Cutting planes from counting electrons and coupling spins: 5 electrons in 5 orbitals of the radical C=[C]CO with its C1–C2 bond stretched to 2.65 Å

The radical C₃H₅O (SMILES C=[C]CO, with its heavy atoms numbered from the left), with its C1–C2 bond stretched from 1.29 to 2.65 Å. We keep 5 electrons in 5 localized ROHF/6-31G* orbitals of the doublet, and freeze the other 26. Filled in the mean field: 1 = sp(C2), 2 = p(C1). Half filled: 3 = p(C2). Empty: 4 = p′(C2), 5 = p′(C1).

H = Σ h_pq E_pq + ½ Σ (pq|rs)(E_pq E_rs − δ_qr E_ps), where E_pq = a_p†a_q + b_p†b_q, and a and b annihilate up and down electrons. Our bounds are for this finite model, defined by these rounded integrals, with h_pq = h_qp, (pq|rs) = (qp|rs) = (rs|pq) and all others zero. Repulsion integrals under 2 were replaced by their mean field. All energies are in millihartree.
h11 = −2117, h22 = −1459, h33 = −1746, h44 = −1749, h55 = −1598, h12 = −2, h13 = −15, h14 = −4, h15 = −50, h23 = 2, h24 = −39, h35 = 6, h45 = 4
(11|11) = 612, (11|22) = 233, (11|33) = 509, (11|44) = 537, (11|55) = 299, (22|22) = 529, (22|33) = 194, (22|44) = 199, (22|55) = 504, (33|33) = 548, (33|44) = 511, (33|55) = 245, (44|44) = 595, (44|55) = 248, (55|55) = 617
(12|12) = 3, (13|13) = 83, (14|14) = 90, (15|15) = 33, (24|24) = 10, (25|25) = 31, (34|34) = 28, (35|35) = 16, (45|45) = 5
(11|13) = −4, (11|15) = 78, (11|23) = −2, (11|24) = 32, (11|35) = 32, (22|13) = 23, (22|14) = 2, (22|15) = −47, (22|23) = 3, (22|24) = −44, (22|35) = −37, (33|13) = −26, (33|15) = 62, (33|23) = −2, (33|24) = 32, (33|35) = 45, (44|13) = −14, (44|15) = 72, (44|23) = −2, (44|24) = 39, (44|35) = 42, (55|13) = 33, (55|14) = 2, (55|15) = −53, (55|23) = 2, (55|24) = −35, (55|35) = −43
(12|14) = 12, (12|25) = −7, (12|45) = 3, (13|15) = 2, (13|24) = −3, (13|35) = 6, (14|34) = −8, (14|45) = 18, (15|24) = 13, (15|35) = 18, (23|25) = −4, (23|34) = 3, (24|35) = 9, (25|45) = −4, (34|45) = 3

How far can a lower bound on the energy E of the lowest doublet be raised by linear inequalities that can be derived by hand, with no new matrix conditions? The variational 2-RDM (two-electron reduced density matrix) lower bound, or bootstrap, is a semidefinite program. Its unknowns are the one- and two-body moments (expectation values), and it minimizes ⟨H⟩ under conditions that the true state meets. The moments that it finds, the minimizer, need not be those of any state. They can be taken real, and averaged over spin rotations. For an open shell, averaging over rotations makes the program smaller but the bound weaker. We start with the sum rules ⟨N⟩ = 5, ⟨E_pq N⟩ = 5⟨E_pq⟩ and ⟨S²⟩ = ¾, and with ⟨O†O⟩ ≥ 0 for every O that removes two electrons (the P condition), adds two (Q) or moves one (G). At each step we try several further conditions, and keep the cheapest that gains at least three quarters as much as the best.

For orbital 1, say, n1 = E11, m1 = 2 − n1, q1 = n1 − 1, S1 is its spin, and z1 and s1 project on zero and single occupation. A configuration lists the number of electrons in each orbital. The upper bound comes from a trial state, here the lowest doublet eigenvector, at −5600.405. Its main configurations, with their weights rounded down, are 21101 79.0%, 21200 15.8%, 01121 1.8%, 11201 1.6%, 11120 0.29%, 01220 0.23%. Numbers are computed in floating point unless they are called proved. Proved bounds are rounded outwards. Unproved energies and gains can be off by 1 in their last digit, as we round them so that they add up. Working uses the printed numbers, an expectation value given without working uses the unrounded moments, and a 0 may be a small number rounded.

Step 1. P, Q and G give −5614.450, which leaves a gap of 14.045. We show a few of the moments, rounded, in units of 10⁻³. We mostly pick ones that differ a lot from the trial state's, or that a test below depends on.
moment | meaning | trial state | minimizer
n4 | electrons in p′(C2) | 56 | 252
z1 | sp(C2) empty | 22 | 54
S1·S5 | spin correlation of sp(C2) and p′(C1) | −12 | −53
S2·S4 | spin correlation of p(C1) and p′(C2) | 0 | −134
S3·S4 | spin correlation of p(C2) and p′(C2) | −1 | 48
E51 | an electron from sp(C2) to p′(C1) | −33 | −127
E41² | a pair from sp(C2) to p′(C2) | −282 | −377
Against the trial state, the minimizer changes the terms of H that move no electrons by +27.92. Among the others, it saves most on moving an electron from sp(C2) to p′(C1) (−19.96), then a pair from sp(C2) to p′(C2) (−8.54), then an electron from p(C1) to p′(C2) (−8.40).

To find the numbered tests, we scan thousands of simple inequalities at the minimizer, and pick a few that it breaks, favouring short ones with a large estimated gain.

(1) W = 2 S1·S5 + S1·S2 vanishes unless sp(C2) has an unpaired electron. If only orbital 5 has one too, W ≥ −3/2, and if only 2 has, W ≥ −¾. If both have, W is ¾ in the quartet and −¾ ± ½√3 in the doublets. So, rounding down, W ≥ −(13/8) s1.
⟨(13/8) s1 + 2 S1·S5 + S1·S2⟩ = (13/8)(26) + 2(−53) + (−35) ≈ −99, which is impossible. The trial state gives 10.6.

(2) The spin of sp(C2) can't pair fully with p(C1) and p′(C1) at once. They have spin j ≤ 1, and its product with a spin ½ is at least −(j + 1)/2. So S1·(S2 + S5) ≥ −s1.
⟨s1 + S1·S2 + S1·S5⟩ = 26 + (−35) + (−53) = −62, which is impossible. The trial state gives 7.6.

(3) The spin of p′(C1) can couple to sp(C2) only while that holds one electron, and S1·S5 is −¾ in a singlet and ¼ in a triplet. So S1·S5 ≥ −¾ s1.
⟨¾ s1 + S1·S5⟩ = ¾(26) + (−53) = −33.5, which is impossible. The trial state gives 6. Mixing in 33.5/39.5 ≈ 85% of the trial state would repair it, so alone it can close at most that much of the gap.

A triangle inequality says that the probabilities of an occupation pattern on three spin orbitals and of its opposite have a nonnegative sum.
A condition's cost is its number of Lagrange multipliers: one for an equation or inequality, and r(r + 1)/2 for each spin block with r rows, which makes 1000 for P, Q and G. Its gain is the rise in the bound when we add it and solve again.
condition | cost | gain
(1) alone | 1 | 1.763
(2) alone | 1 | 1.317
(3) alone | 1 | 1.074
(3) for every choice of orbitals | 20 | 1.224
(2) for every choice of orbitals | 30 | 1.317
(1) for every choice of orbitals | 60 | 1.765
all triangle inequalities | 240 | 1.680
We keep (1) alone, and the gap falls to 12.282.

Step 2.
moment | meaning | trial state | minimizer
q2 | excess electrons in p(C1) | −2 | 36
q2q5 | excess electrons in p(C1) times excess electrons in p′(C1) | −1 | −49
S1·S3 | spin correlation of sp(C2) and p(C2) | −4 | 22
S2·S4 | spin correlation of p(C1) and p′(C2) | 0 | −115
E51 | an electron from sp(C2) to p′(C1) | −33 | −114

(4) An orbital that is empty or doubly occupied acts as a spin ½ (Anderson's pseudospin), which adding a pair flips. W = ¼[(n1 − 1)(n2 − 1) + (E12² + E21²)] is a product of the pseudospins of sp(C2) and p(C1). It is ¼ or −¾ if neither is singly occupied, and otherwise 0. So W ≤ ¼(1 − s2).
⟨¼(1 − s2) − W⟩ = ⟨¼ − ¼ q2 − ¼ s2 + ¼ m1q2 − ½ E21²⟩ = 250 − ¼(36) − ¼(959) + ¼(−31) − ½(3) = −8, which is impossible. The trial state gives 2.4. So alone it can close at most 8/10.4 ≈ 77% of the gap.

(5) The spin of p(C2) can couple to sp(C2) only while that holds one electron. So S1·S3 ≤ ¼ s1.
⟨¼ s1 − S1·S3⟩ = ¼(47) − 22 = −10.25, which is impossible. The trial state gives 9.4. So alone it can close at most 10.25/19.65 ≈ 52% of the gap.

(6) An odd number of electrons in p′(C1) leaves a net spin. With Y = 2 q2 + q5 and T = 2 S1 + S5, Y + 2Tz is odd, so its square is at least 1, and averaging over rotations gives 3Y² + 4T² ≥ 3.
⟨Y²⟩ = ⟨5 − 4 s2 − s5 + 4 q2q5⟩ = 5000 − 4(959) − 742 + 4(−49) = 226
⟨T²⟩ = ⟨3 s1 + ¾ s5 + 4 S1·S5⟩ = 3(47) + ¾(742) + 4(−37) = 549.5
⟨3Y² + 4T² − 3⟩ = 3(226) + 4(549.5) − 3000 = −124, which is impossible. The trial state gives 129. So alone it can close at most 124/253 ≈ 49% of the gap.

condition | cost | gain
(4) alone | 1 | 0.263
(5) alone | 1 | 0.476
(6) alone | 1 | 0.068
(2) alone | 1 | 0.000
(4), (5) and (6) | 3 | 0.844
(4) for every choice of orbitals | 20 | 0.263
(5) for every choice of orbitals | 20 | 0.572
(6) for every choice of orbitals | 60 | 0.068
all triangle inequalities | 240 | 0.362
The last addition has cut the gain of (2) from 1.317 to 0.000. We keep (4), (5) and (6), and the gap falls to 11.438.

Step 3. The unit is now 10⁻⁴.
moment | meaning | trial state | minimizer
n4 | electrons in p′(C2) | 558 | 2293
z1 | sp(C2) empty | 219 | 383
S2·S4 | spin correlation of p(C1) and p′(C2) | −4 | −1257
S3·S4 | spin correlation of p(C2) and p′(C2) | −9 | 445
E51 | an electron from sp(C2) to p′(C1) | −334 | −1166

(7) W = 3 S1·S5 − 5 S1·S3 vanishes unless sp(C2) has an unpaired electron. If only orbital 5 has one too, W ≥ −9/4, and if only 3 has, W ≥ −5/4. If both have, W is −½ in the quartet and −3 or 4 in the doublets. So W ≥ −3 s1.
⟨3 s1 + 3 S1·S5 − 5 S1·S3⟩ = 3(584) + 3(−433) − 5(146) = −277, which is impossible. The trial state gives 534. So alone it can close at most 277/811 ≈ 34% of the gap.

(8) The spin of p(C2) can couple to p′(C2) only while that holds one electron. So S3·S4 ≤ ¼ s4.
⟨¼ s4 − S3·S4⟩ = ¼(1572) − 445 = −52, which is impossible. The trial state gives 20.6. So alone it can close at most 52/72.6 ≈ 72% of the gap.

condition | cost | gain
(7) alone | 1 | 0.280
(8) alone | 1 | 0.065
(2) alone | 1 | 0.000
(7) and (8) | 2 | 0.344
(8) for every choice of orbitals | 20 | 0.065
(7) for every choice of orbitals | 60 | 0.360
all triangle inequalities | 240 | 0.038
We keep (7) alone, and the gap falls to 11.158.

In one more step we solve with 5 conditions, but the one that we would keep narrows the gap by under 1%. We stop without it.

Erdahl's T1 condition is ⟨O†O + OO†⟩ ≥ 0 for any sum O of products of three annihilators. The three-body terms cancel. T2 is like T1, but for products of a creator followed by two annihilators. T2′ extends T2 by letting each of its two squares add its own single annihilators, on any of the same orbitals, to O.
These three additions cost 5, and close 21% of the gap. Leaving out each addition in turn would lose 0.452, 0.424 and 0.280. For comparison, P, Q and G would leave 4.037 with all of T1 at a cost of 875, or 1.309 with all of T2′ at a cost of 10455. On top of all of T2′, our inequalities would add next to nothing.

For the member of the multiplet with Sz = S, which S₊ annihilates, instead of the average over rotations, P, Q and G alone would cost 2795 and leave an energy gap of 6.933.

For the conditions that we kept, the Lagrange multipliers write H as a constant plus terms with nonnegative expectation values (a sum-of-squares certificate, too long to print). Rounding them and the trial state, checking in exact arithmetic and rounding the result outwards proves −5611.563 ≤ E ≤ −5600.404.
Evaluating the certificate in the trial state shows where the remaining gap is, rounded so as to add up: 1.675 in P, 1.388 in Q, 6.932 in G, 0.166 in (1), 0.159 in (4), (5) and (6) and 0.838 in (7).